Eight quantum particles joined as two 3-cliques linked through 2 particles: bounds from springs

Eight distinguishable particles of mass 1, except that numbers 4 and 5 have mass 4, move in the three-dimensional continuum at zero total momentum. They are bonded along 12, 13, 23, 34, 45, 56, 67, 68, 78, and H = Σpᵢ²/2mᵢ + Σ_bonds v(r), with ħ = 1. Bound the ground-state energy E for v = ln r and v = r^(3/2).

Bounds are rounded outwards (lower ones down, upper ones up), and the constants in their formulas in the safe direction. Percentages come from the printed numbers.

If the kinetic energy is at least Σap², with each p conjugate to its bond, then E is at least the sum of the lowest levels e(a) of ap² + v. The naive split divides each particle's 1/2m equally among its bonds. Any springs kr²/2 on the bonds give a split that wastes nothing: if their ground state has ⟨r²⟩ = (3/2)D on a bond, then a = kD²/2 and p = Σₗ⟨rₗ·r⟩pₗ/⟨r²⟩ (optimized Hall–Post). In the tables D, a and e are rounded down in turn, and sums count each bond of a row. For k = 1 the normal modes' z = ω² solve (z − 3)²(4z² − 17z + 7)(4z³ − 19z² + 15z − 2) = 0, and are 0.1677, 0.4620, 0.7852, 3, 3, 3.788, 3.797, so Σω = ΣD ≈ 9.334.
bonds | naive a | D | a
12, 78 | 1/4 + 1/4 = 1/2 | 1.154700 | 0.666666
13, 23, 67, 68 | 1/4 + 1/6 = 5/12 | 1.110307 | 0.616390
34, 56 | 1/6 + 1/16 = 11/48 | 0.960597 | 0.461373
45 | 1/16 + 1/16 = 1/8 | 0.662497 | 0.219451

For v = ln r, scaling gives e(a) ≥ 1.04433 + (ln a)/2. The best springs obey k ∝ 1/D, solved by iteration (0.07 s) and rounded.
bond | naive e | e at k = 1 | tuned k | D | a | e
12 (×2) | 0.6977 | 0.8415 | 0.35 | 1.93347 | 0.65420 | 0.8321
13 (×4) | 0.6065 | 0.8023 | 0.37 | 1.81870 | 0.61191 | 0.7987
34 (×2) | 0.3076 | 0.6575 | 0.49 | 1.38435 | 0.46952 | 0.6663
45 | 0.0046 | 0.2860 | 1 | 0.67761 | 0.22957 | 0.3085
Summing over bonds gives E ≥ 4.4412 (naive), 6.4932 (k = 1) and 6.5001 (tuned k). Parabolas α + 0.974 kr²/2 that touch v lie above it, so envelope theory gives Σα + (3/2)Σω ≤ −0.6297 + 9.1192 × √0.974, and E ≤ 8.3702. A Gaussian with variances sD has ⟨H⟩ ≤ 2.2798/s + 4.5 ln s + 5.2696, so E ≤ 6.7097 at s = 0.507. Write it as exp(−ρ²/4s). Any function of this hyperradius ρ sees at most −0.43425∇² + 9 ln ρ − 8.2130 in 21 dimensions, the operator that reproduces those terms, so E ≤ 6.6741.
Thus 6.5001 ≤ E ≤ 6.6741. Relative to ⟨T⟩ = 4.5, the three splits fall short by 50%, 4.0% and 3.9%, and the envelope misses by 38%. Tuning the springs closes 4% of the gap left at k = 1.

For v = r^(3/2), scaling gives e(a) ≥ 2.70809 a^(3/7). The best springs obey k ∝ 1/D^(1/4), solved by iteration (0.07 s) and rounded.
bond | naive e | e at k = 1 | tuned k | D | a | e
12 (×2) | 2.012 | 2.27612 | 0.85 | 1.250000 | 0.664062 | 2.27230
13 (×4) | 1.860 | 2.20090 | 0.86 | 1.196961 | 0.616067 | 2.20041
34 (×2) | 1.440 | 1.94395 | 0.9 | 1.014174 | 0.462847 | 1.94661
45 | 1.110 | 1.41377 | 1 | 0.664970 | 0.221092 | 1.41829
Summing over bonds gives E ≥ 15.454 (naive), 18.65751 (k = 1) and 18.65775 (tuned k). Parabolas α + 1.6 kr²/2 that touch v lie above it, so envelope theory gives Σα + (3/2)Σω ≤ 2.738 + 13.100 × √1.6, and E ≤ 19.309. A Gaussian with variances sD has ⟨H⟩ ≤ 3.27489/s + 20.8547 s^(3/4), so E ≤ 18.673 at s = 0.409. Functions of its hyperradius see at most −0.623789∇² + 2.14480 ρ^(3/2) in 21 dimensions, so E ≤ 18.670.
Thus 18.65775 ≤ E ≤ 18.670. Relative to the best upper bound, the three splits fall short by 17%, 0.067% and 0.066%, and the envelope misses by 3.4%. Tuning the springs closes 2% of the gap left at k = 1.